Lehmann's bounds on four ¹A₁ levels of LiHeH₂⁵⁺ (triangle with a tail, R = 1.25 bohr)

Two electrons move in the continuum around fixed nuclei: H(1), H(2) and He form an equilateral triangle of side R, and Li is a distance R beyond He, on the line from the triangle's centre, where R = 1.25. In atomic units Ĥ = h₁ + h₂ + 1/r₁₂, with h = −∇²/2 − 1/r_H(1) − 1/r_H(2) − 2/r_He − 3/r_Li. Energies omit the nuclear repulsion, 1/1.25 + 2·2/1.25 + 6/1.25 + 2·3/2.4148 ≈ 11.285. The point group is C2v, with H(1) at (0, 0.63, −1.31), H(2) at (0, −0.63, −1.31), He at (0, 0, −0.23) and Li at (0, 0, 1.02). In the sector ¹A₁ (totally symmetric), the levels are E₀ ≤ E₁ ≤ …, with each multiplet counted once. Enclose the lowest few together.

Energy bounds are rounded outwards (lower ones and ρ down, upper ones up), and certified gaps are rounded up. Heights above E₀ and their percentages come from the printed bounds.

The states of h below −1.23 are counted by the eigenvalues above 1 of its Birman–Schwinger kernel. Expanding that in 2024 Sturmians, with a bound on the rest, shows that eigenvalue number 28 is at most 0.975, so there are only 27: 12×a₁ + 6×b₂ + 6×b₁ + 3×a₂. Gaussian orbitals |i⟩ approximate those, and 2×b₂ + 2×b₁ + 3×a₁ more allow for correlation. Bounds on their residuals prove h ≥ Σ eᵢ|i⟩⟨i| − 1.23(1 − P), where P projects on all 34. These are the main ones used below, with their radius about the centre of charge, their mean inverse distance from each kind of centre (which shows where they sit) and their e:

orbital | √⟨r²⟩ | ⟨1/r_H(1)⟩ | ⟨1/r_He⟩ | ⟨1/r_Li⟩ | e
1a₁ | 1.05 | 0.46 | 1.02 | 2.72 | −7.079
2a₁ | 0.917 | 0.81 | 2.00 | 1.12 | −5.566
3a₁ | 1.57 | 1.12 | 0.99 | 0.63 | −3.594
4a₁ | 1.9 | 0.44 | 0.65 | 0.80 | −2.766
5a₁ | 2.2 | 0.45 | 0.71 | 0.76 | −2.434
6a₁ | 2.1 | 0.47 | 0.55 | 0.50 | −2.099

Without repulsion a configuration has its bare energy, the sum of its e. A state with an electron outside P is only known to lie above −7.079 − 1.23 = −8.309, a ceiling on every bound from these orbitals. Bazley's projection restores part of the repulsion: by Cauchy–Schwarz, 1/r₁₂ is at least the operator that is (Q r₁₂ Q)⁻¹ on a set Q of configurations and 0 elsewhere, so that replacement lowers every level.

Alone in Q, a configuration is lifted by 1/⟨r₁₂⟩, which is less than its true ⟨1/r₁₂⟩, while the others stay at their bare energies. The lowest few are:

sector | configuration | bare | ⟨r₁₂⟩ | bare + 1/⟨r₁₂⟩ | ⟨1/r₁₂⟩
¹A₁ | (1a₁)² | −7.079 − 7.079 = −14.158 | 0.8308 | −12.95 | 1.68
¹A₁ | 1a₁ 2a₁ | −7.079 − 5.566 = −12.645 | 1.211 | −11.82 | 1.21
¹A₁ | (2a₁)² | −5.566 − 5.566 = −11.132 | 1.137 | −10.25 | 1.25
¹A₁ | 1a₁ 3a₁ | −7.079 − 3.594 = −10.673 | 2.081 | −10.19 | 0.689
¹A₁ | 1a₁ 4a₁ | −7.079 − 2.766 = −9.845 | 1.817 | −9.29 | 0.738
¹A₁ | 1a₁ 5a₁ | −7.079 − 2.434 = −9.513 | 1.880 | −8.98 | 0.749
¹A₁ | 1a₁ 6a₁ | −7.079 − 2.099 = −9.178 | 2.260 | −8.74 | 0.515

That projection supplies a ρ ≤ Eₙ. Take the lowest n Ritz functions ψ of K correlated Gaussians, with upper bounds λ and residuals r = (Ĥ − λ)ψ. If their matrix of (Ĥ − x)(Ĥ − ρ) has k negative eigenvalues, then at least k levels lie between x and ρ, so Eₙ₋ₖ > x. That is Lehmann's bound. Even with half its kinetic energy, h is certified to stay above −13.1. So with T the electrons' kinetic energy and any s > 0, Ĥ + c ≥ (T + s)/2 for c = 26.2 + s/2. Dividing the product by Ĥ + c gives a weighted bound, in which (ρ + c)μ takes the place of ‖r‖² when x is near λ, for a certified μ ≥ 2⟨r|(T + s)⁻¹|r⟩. For comparison, "one by one" estimates the gap from applying that to single functions from the top down, each taking as its ρ the better of the result for the level above and Bazley's bound on it.

¹A₁ has 15·16/2 (a₁⊗a₁) + 8·9/2 (b₂⊗b₂) + 8·9/2 (b₁⊗b₁) + 3·4/2 (a₂⊗a₂) = 198 configurations. With Q made from the lowest orbitals:

orbitals | size of Q | E₀ ≥ | E₁ ≥ | E₂ ≥ | E₃ ≥ | E₄ ≥
1 | 1 | −12.955 | −12.645 | −11.132 | −10.673 | −9.845
2 | 3 | −12.919 | −11.708 | −10.673 | −10.188 | −9.845
3 | 6 | −12.913 | −11.665 | −10.171 | −10.123 | −9.845
4 | 7 | −12.911 | −11.665 | −10.168 | −10.123 | −9.845
6 | 12 | −12.889 | −11.652 | −10.163 | −10.121 | −9.513
9 | 21 | −12.879 | −11.649 | −10.132 | −10.110 | −9.266
13 | 38 | −12.875 | −11.637 | −10.126 | −10.088 | −9.263
27 | 126 | −12.865 | −11.630 | −10.111 | −10.083 | −9.243
30 | 153 | −12.854 | −11.611 | −10.094 | −10.059 | −9.240
34 | 198 | −12.794 | −11.568 | −10.062 | −10.045 | −9.208

Its E₃ ≥ −10.045 is below every λ₂ found, so n = 3 would fail. Take n = 4, ρ = −9.208, s = 5 and c = 28.7. In brackets is each Ritz value's gap to its weighted lower bound, with both rounded outwards:

K | λ₀ | λ₁ | λ₂ | λ₃ | seconds
8 | −12.538 (9.515) | −11.242 (7.482) | −9.682 (4.746) | −9.537 (4.704) | 0.6
16 | −12.639 (1.279) | −11.376 (1.995) | −9.902 (3.339) | −9.866 (2.577) | 1.2
32 | −12.693 (0.155) | −11.438 (0.271) | −9.966 (1.446) | −9.936 (1.279) | 2.8
64 | −12.702 (0.031) | −11.450 (0.054) | −9.992 (0.294) | −9.960 (0.282) | 7.7
128 | −12.7047 (0.0043) | −11.4528 (0.0094) | −9.998 (0.041) | −9.965 (0.039) | 24
256 | −12.70504 (0.00046) | −11.4532 (0.0011) | −9.9988 (0.0049) | −9.9657 (0.0042) | 92

At K = 256, the certified gaps compare with the estimates from the matrix's diagonal alone:

level | ‖r‖²/(ρ − λ) | unweighted gap | μ(ρ + c)/(ρ − λ) | weighted gap | one by one
E₀ | 1.16/3.49704 ≈ 0.33 | 0.35 | 8.10×10⁻⁵·19.492/3.49704 ≈ 0.00045 | 0.00046 | 0.0011
E₁ | 1.24/2.2452 ≈ 0.55 | 0.65 | 0.000123·19.492/2.2452 ≈ 0.0011 | 0.0011 | 0.0016
E₂ | 1.08/0.7908 ≈ 1.4 | 1.4 | 0.000195·19.492/0.7908 ≈ 0.0048 | 0.0049 | 0.13
E₃ | 0.578/0.7577 ≈ 0.76 | 0.70 | 0.000162·19.492/0.7577 ≈ 0.0042 | 0.0042 | 0.0042

level | leading configurations (uncertified) | best enclosure | height above E₀
E₀ | (1a₁)² 88%, 1a₁ 2a₁ 9% | [−12.70550, −12.70504] | —
E₁ | 1a₁ 2a₁ 84%, (1a₁)² 9% | [−11.4543, −11.4532] | [1.25074, 1.25230] (±0.062%)
E₂ | 1a₁ 3a₁ 92% | [−10.0037, −9.9988] | [2.70134, 2.70670] (±0.099%)
E₃ | (2a₁)² 94% | [−9.9699, −9.9657] | [2.73514, 2.73980] (±0.085%)